Lower bounds from spin-reflection positivity for an acyclic C₁₄H₁₆ hydrocarbon in the Pariser–Parr–Pople model

The molecule is C₁₄H₁₆, with the SMILES C=CC(=C)C=CC(=C)C=CC(=C)C=C. Its 14 carbons, numbered in that order, have one π orbital each, and the 13 bonds are 1–2–3–4, 5–6–7–8, 9–10–11–12, 13–14, 3–5, 7–9 and 11–13. The Hamiltonian is H = −Σ tᵢⱼhᵢⱼ + U Σ nᵢ↑nᵢ↓ + Σ Vᵢⱼ(nᵢ − 1)(nⱼ − 1), where hᵢⱼ = Σσ (c†ᵢσ cⱼσ + h.c.) hops along a bond. The hopping tᵢⱼ is 2.2 eV on 2–3, 3–5, 6–7, 7–9, 10–11 and 11–13, and 2.6 eV on the other bonds, with U = 11.26 eV. The geometry is idealized as flat, with bonds of 1.4 Å and 120° angles; 1–2–3–5, 2–3–5–6, 3–5–6–7, 5–6–7–9, 6–7–9–10, 7–9–10–11, 9–10–11–13 and 10–11–13–14 are trans. The last sum has each pair of atoms once. At r Å apart, Vᵢⱼ is Ohno's form U/√(1 + (Ur/14.4)²) rounded to 0.01 eV, which at the shortest distances gives 7.59 eV at 1.40 Å, 5.25 eV at 2.425 Å and 4.68 eV at 2.80 Å.

E(M) is the lowest energy of this finite lattice model with 14 π electrons and Sᶻ = M, that is, with total spin at least M. We certify these energies and the spin gap.

Bounds are rounded outwards (lower ones down, upper ones up), unless marked ≈. Differences and percentages come from the printed numbers, and errors marked < are rounded up.

Atoms 1, 3, 6, 8, 9, 11 and 14 form one sublattice, against seven in the other, and we start from half the difference, M = 0. Exchange particles and holes for the down spins, with a sign on one sublattice. A state becomes a 3432×3432 matrix W, indexed by the occupations a of seven up electrons and b of seven down holes. H acts as L(W) = TW + WT + D∘W, where T is the spinless hopping, ∘ multiplies entries, and D(a, b) = ½Σᵢⱼ Vᵢⱼ(aᵢ − bᵢ)(aⱼ − bⱼ) with Vᵢᵢ = 11.26 eV. Moving one electron from atom 1 to 2 costs D = 11.26 − 7.59 = 3.67 eV. The matrix V has no eigenvalue below 1.86 eV, so the cross term −a·Vb is minus a Gram matrix.

Replacing a Hermitian W by |W| can't raise that term and changes no other, so some lowest state has W₀ ⪰ 0 (Lieb). If W ≻ 0 and L(W) ⪰ eW, then E(0) tr(W₀W) = tr(W₀L(W)) ≥ e tr(W₀W). This matrix form of Barta's bound needs only 3432×3432 factorizations for 11,778,624 amplitudes. The Hückel levels are ±4.993, ±4.585, ±3.981, ±2.600, ±2.105, ±1.474 and ±1.092 eV. W = 1 has L(W) = 2T, so the lowest seven give e ≈ 2×(−20.830) = −41.660 eV. The best determinant found gives −27.76761 eV and a converged Lanczos vector −29.97240 eV. Errors below are measured from the latter, as shares of the correlation energy between the two, 2.20479 eV.

The matrix exp(−βT) is a projected spin-density-wave state, and multiplying its entries by exp(−gD), a Jastrow factor, keeps it positive (β and g are in 1/eV). With tr W² = 1 and δ = 10⁻⁷ added to the diagonal, the largest e and the Rayleigh quotient bracket E(0) (a dash is below −100):

β | g = 0 | g = 0.05 | g = 0.07
0.5 | [–, −27.8] | [−34.0, −28.2] | [−30.94, −28.1]
1 | [–, −27.9] | [−65, −29.49] | [−48, −29.73]
3 | [–, −27.5] | [−99, −29.32] | [−85, −29.65]

The best lower bound here, at β = 0.5 and g = 0.07, errs by 44%, and the best upper bound, at β = 1 and g = 0.07, by 11%. The latter state's own lower bound is worse than that of W = 1. Lanczos vectors grown from W = 1 needn't be positive, so δ is tuned for their lower bounds.

steps | least eigenvalue of W | δ | E(0) ≥ | error | E(0) ≤ | error
8 | −0.02 | 0.03 | −31.31 | 61% | −28.218 | 80%
16 | −0.003 | 0.1 | −35.90 | 269% | −29.9695 | 0.13%
32 | −10⁻⁶ | 3×10⁻⁵ | −32.13 | 98% | −29.97240 | <0.0005%

After 92 Lanczos steps, W's eigenvalues begin 0.902, 0.189, 0.170, 0.152 and 0.143, and 988 of the 3432 are below 10⁻⁷. With δ = 10⁻¹⁰ it proves −29.97244 ≤ E(0) ≤ −29.97240 eV, in 170 s. Other sectors go the same way.

M | size of W | free electrons | E(M) ≥ | E(M) ≤ | E(M) − E(M − 1)
0 | 3432 | −41.660 | −29.9725 | −29.9724 | –
1 | 3003 | −39.476 | −27.9398 | −27.9397 | [2.0326, 2.0328]
2 | 2002 | −36.528 | −25.5479 | −25.5478 | [2.3918, 2.3920]
3 | 1001 | −32.318 | −22.3885 | −22.3884 | [3.1593, 3.1595]
4 | 364 | −27.118 | −18.8383 | −18.8382 | [3.5501, 3.5503]
5 | 91 | −19.156 | −12.9278 | −12.9277 | [5.9104, 5.9106]
6 | 14 | −9.986 | −6.5885 | −6.5884 | [6.3392, 6.3394]
7 | 1 | 0.000 | 0.0000 | 0.0000 | [6.5884, 6.5885]

So the ground state is a singlet, and the lowest state of higher spin is 2.0326 to 2.0328 eV above it, against 2.184 eV for free electrons.